Anticommutation bounds for the Γ model on a 16-site fragment of the honeycomb lattice

With Pauli matrices X, Y, Z on 16 sites, H is the sum of
−YᵢZⱼ − ZᵢYⱼ on i–j = 3–4, 7–8, 9–11, 10–12, 13–14
−XᵢZⱼ − ZᵢXⱼ on i–j = 2–4, 3–5, 6–8, 9–10, 11–13, 15–16
−XᵢYⱼ − YᵢXⱼ on i–j = 1–2, 4–6, 5–7, 8–9, 12–14, 13–15
Bound its lowest eigenvalue E₀.

Bounds, including those on the stars' eigenvalues, are rounded outwards (lower ones down, upper ones up). Percentages come from the printed bounds.

The 34 terms alone give E₀ ≥ −34×1 = −34. If strings P anticommute in pairs, (Σ cP)² = Σ c². Split H into such groups, and add up their minima:
  −Y₃Z₄ − Z₂X₄ − Y₄X₆ ≥ −√3
  −Z₃Y₄ − X₂Z₄ − X₄Y₆ ≥ −√3
  −Y₇Z₈ − Z₆X₈ − Y₈X₉ ≥ −√3
  −Z₇Y₈ − X₆Z₈ − X₈Y₉ ≥ −√3
  −Y₉Z₁₁ − Z₉X₁₀ ≥ −√2
  −Z₉Y₁₁ − X₉Z₁₀ ≥ −√2
  −Y₁₀Z₁₂ − Y₁₂X₁₄ ≥ −√2
  −Z₁₀Y₁₂ − X₁₂Y₁₄ ≥ −√2
  −Y₁₃Z₁₄ − X₁₁Z₁₃ − X₁₃Y₁₅ ≥ −√3
  −Z₁₃Y₁₄ − Z₁₁X₁₃ − Y₁₃X₁₅ ≥ −√3
  −X₃Z₅ − X₅Y₇ ≥ −√2
  −Z₃X₅ − Y₅X₇ ≥ −√2
  the 4 terms left, one by one, ≥ −4
So E₀ ≥ −6×√3 − 6×√2 − 4×1 ≥ −22.878.

Halving some terms between two groups does better:
  −Y₃Z₄ − 0.5Z₂X₄ − Y₄X₆ ≥ −1.5
  −Z₃Y₄ − 0.5X₂Z₄ − X₄Y₆ ≥ −1.5
  −Y₇Z₈ − Z₆X₈ − 0.5Y₈X₉ ≥ −1.5
  −Z₇Y₈ − X₆Z₈ − 0.5X₈Y₉ ≥ −1.5
  −Y₉Z₁₁ − Z₉X₁₀ − 0.5Y₈X₉ ≥ −1.5
  −Z₉Y₁₁ − X₉Z₁₀ − 0.5X₈Y₉ ≥ −1.5
  −Y₁₀Z₁₂ − Y₁₂X₁₄ ≥ −√2
  −Z₁₀Y₁₂ − X₁₂Y₁₄ ≥ −√2
  −Y₁₃Z₁₄ − X₁₁Z₁₃ − 0.5X₁₃Y₁₅ ≥ −1.5
  −Z₁₃Y₁₄ − Z₁₁X₁₃ − 0.5Y₁₃X₁₅ ≥ −1.5
  −0.5X₂Z₄ − X₁Y₂ ≥ −√1.25
  −0.5Z₂X₄ − Y₁X₂ ≥ −√1.25
  −X₃Z₅ − X₅Y₇ ≥ −√2
  −Z₃X₅ − Y₅X₇ ≥ −√2
  −X₁₅Z₁₆ − 0.5X₁₃Y₁₅ ≥ −√1.25
  −Z₁₅X₁₆ − 0.5Y₁₃X₁₅ ≥ −√1.25
So E₀ ≥ −8×1.5 − 4×√2 − 4×√1.25 ≥ −22.129.

Or split H into stars, each with half of each of one site's bonds. Their lowest eigenvalues are at least −1 for {1,16}, −1.367 for {2,3,5,6,7,10,11,12,14,15} and −1.708 for {4,8,9,13}, so E₀ ≥ −22.502.

From above, take a stabilizer state with Z₃Y₄ = Y₇Z₈ = Z₃X₅ = X₆Z₈ = X₉Z₁₀ = Z₉X₁₀ = X₁₁Z₁₃ = Z₁₁X₁₃ = X₁₅Z₁₆ = Z₁₅X₁₆ = X₁Y₂ = Y₁X₂ = Y₄X₆ = X₁₂Y₁₄ = Y₁₂X₁₄ = +1. Then X₅Y₇ = Z₃Y₄·Y₇Z₈·Z₃X₅·X₆Z₈·Y₄X₆ = +1. The other 18 terms average 0, as each anticommutes with one of these (Y₃Z₄ with Z₃X₅, Z₇Y₈ with X₆Z₈, Y₉Z₁₁ with X₉Z₁₀, Z₉Y₁₁ with X₉Z₁₀, Y₁₀Z₁₂ with X₉Z₁₀, Z₁₀Y₁₂ with Z₉X₁₀, Y₁₃Z₁₄ with X₁₁Z₁₃, Z₁₃Y₁₄ with Z₁₁X₁₃, …). So E₀ ≤ −16×1 = −16.

A Lanczos vector on 65,536 states certifies E₀ ≤ −19.99365. Relative to that upper bound, the groups are 11% off, the stars 13% and the stabilizer state 20%. A moment bound minimizes ⟨H⟩ requiring only ⟨O†O⟩ ≥ 0, for O in the span of 1 and:
  the 48 single Paulis (1080 moments after symmetry, 0.3 s): no gain over −34
  the 34 terms, knowing only which anticommute (Lovász): E₀ ≥ −22.110, 11% off
  the terms, with their true products (529 moments, 0.1 s): E₀ ≥ −22.110, 11% off

Uncertified means of each type of term:
term | Lovász | last relaxation | a ground state
YZ | 0.669 | 0.669 | 0.566
ZY | 0.669 | 0.669 | 0.600
XZ | 0.667 | 0.667 | 0.616
ZX | 0.667 | 0.667 | 0.590
XY | 0.618 | 0.618 | 0.566
YX | 0.618 | 0.618 | 0.588